Casimir inequalities for the spin-½ Heisenberg chain of linked squares

Each cell n ∈ ℤ has spins aₙ, bₙ, cₙ and dₙ of length ½ (ħ = 1), and

H = Σₙ [2 (aₙ·bₙ + aₙ·cₙ + bₙ·dₙ + cₙ·dₙ) + dₙ·aₙ₊₁].

Bound the ground-state energy per cell, e, in exact rationals by adding angular momenta.

Bounds and percentage ranges are rounded outwards (lower ends down, upper ends up). The gap and percentages come from the printed bounds.

Averaged over n, let x = ⟨aₙ·bₙ + aₙ·cₙ + bₙ·dₙ + cₙ·dₙ⟩/4 and y = ⟨dₙ·aₙ₊₁⟩, so that e = 8x + y. A block here is two groups of spins, with one coupling inside each and one between them. The pairs in a group of total length A add up to [A(A + 1) − Σs(s + 1)]/2, and groups of lengths A ≥ B have a scalar product in [−B(A + 1), AB]. A block's lowest level, averaged over its images under the lattice's symmetries, is a linear inequality on the means, and a linear program combines these.

Single bonds give x ≥ −3/4 and y ≥ −3/4, so e ≥ −6 − 3/4 = −27/4 = −6.75.

Blocks of three spins:
- a₁·(b₁ + c₁) ≥ −½×(1 + 1), so x ≥ −1/2 (the last optimum had −3/4).
- d₁·(c₁ + a₂) ≥ −½×(1 + 1), so x + y ≥ −1 (was −3/2).
Then e = 7x + (x + y) ≥ −7/2 − 1 = −9/2 = −4.5. An optimal point is x = −1/2, y = −1/2.

Blocks of four spins:
- d₁·(b₁ + c₁ + a₂) ≥ −½×(3/2 + 1), so 2x + y ≥ −5/4 (was −3/2).
Then e = 6x + (2x + y) ≥ −3 − 5/4 = −17/4 = −4.25. An optimal point is x = −1/2, y = −1/4. Such blocks of five or six gain nothing in x and y alone.

All two-group blocks of up to six among seven consecutive spins (ordered a₁, b₁, c₁, d₁, a₂, …), with 11 unknowns, stay at −17/4.

From above, take products of blocks in which two groups at full length are coupled to their least total spin. The projection theorem gives the moments, and a bond between blocks has their product. Periods of 1 and 2 cells were searched.
- Single spins, repeated every two cells: point a₁, d₁, b₂, c₂ up and b₁, c₁, a₂, d₂ down. Then x = −1/4 and y = −1/4, so e ≤ −9/4 = −2.25.
- Pairs, repeated every cell: couple a₁ with b₁ to a singlet, so that ⟨a₁·b₁⟩ = −3/4; likewise c₁ with d₁. Then x = (−2×3/4 + 2×0)/4 = −3/8 and y = 0, so e ≤ −3.
- Up to five spins, repeated every cell: couple a₁ + d₁ (spin 1) with b₁ + c₁ (spin 1) to a singlet, so that, for example, ⟨a₁·b₁⟩ = −1/2. Then x = −1/2 and y = 0, so e ≤ −4.

Numerically, weighted clusters of 13 spins certify e ≥ −4.04146 (0.3 s for the best cluster tried), and a matrix-product state of bond dimension 32 certifies e ≤ −4.04098 (0.5 s). The gap between the rational bounds −17/4 and −4 is 0.250, about 6.2% of |e| ≈ 4.04098. By the numerical bounds, the rational lower bound's own error is 83 to 84% of that gap.

The matrix-product state has x = −0.4944 and y = −0.0856 (uncertified). Its excess over −17/4 is the sum of each inequality's slack times its multiplier:

inequality | slack | multiplier | product
x ≥ −1/2 | 0.0056 | 6 | 0.0336
2x + y ≥ −5/4 | 0.1756 | 1 | 0.1756

These products, from the rounded means, add up to 0.2092.

With coupling J on the y bonds, e = 8x + Jy. The inequalities above give:

J | optimal x, y | e ≥
0 to 4 | −1/2, −1/4 | −4 − (1/4)J
4 to 8 | −1/4, −3/4 | −2 − (3/4)J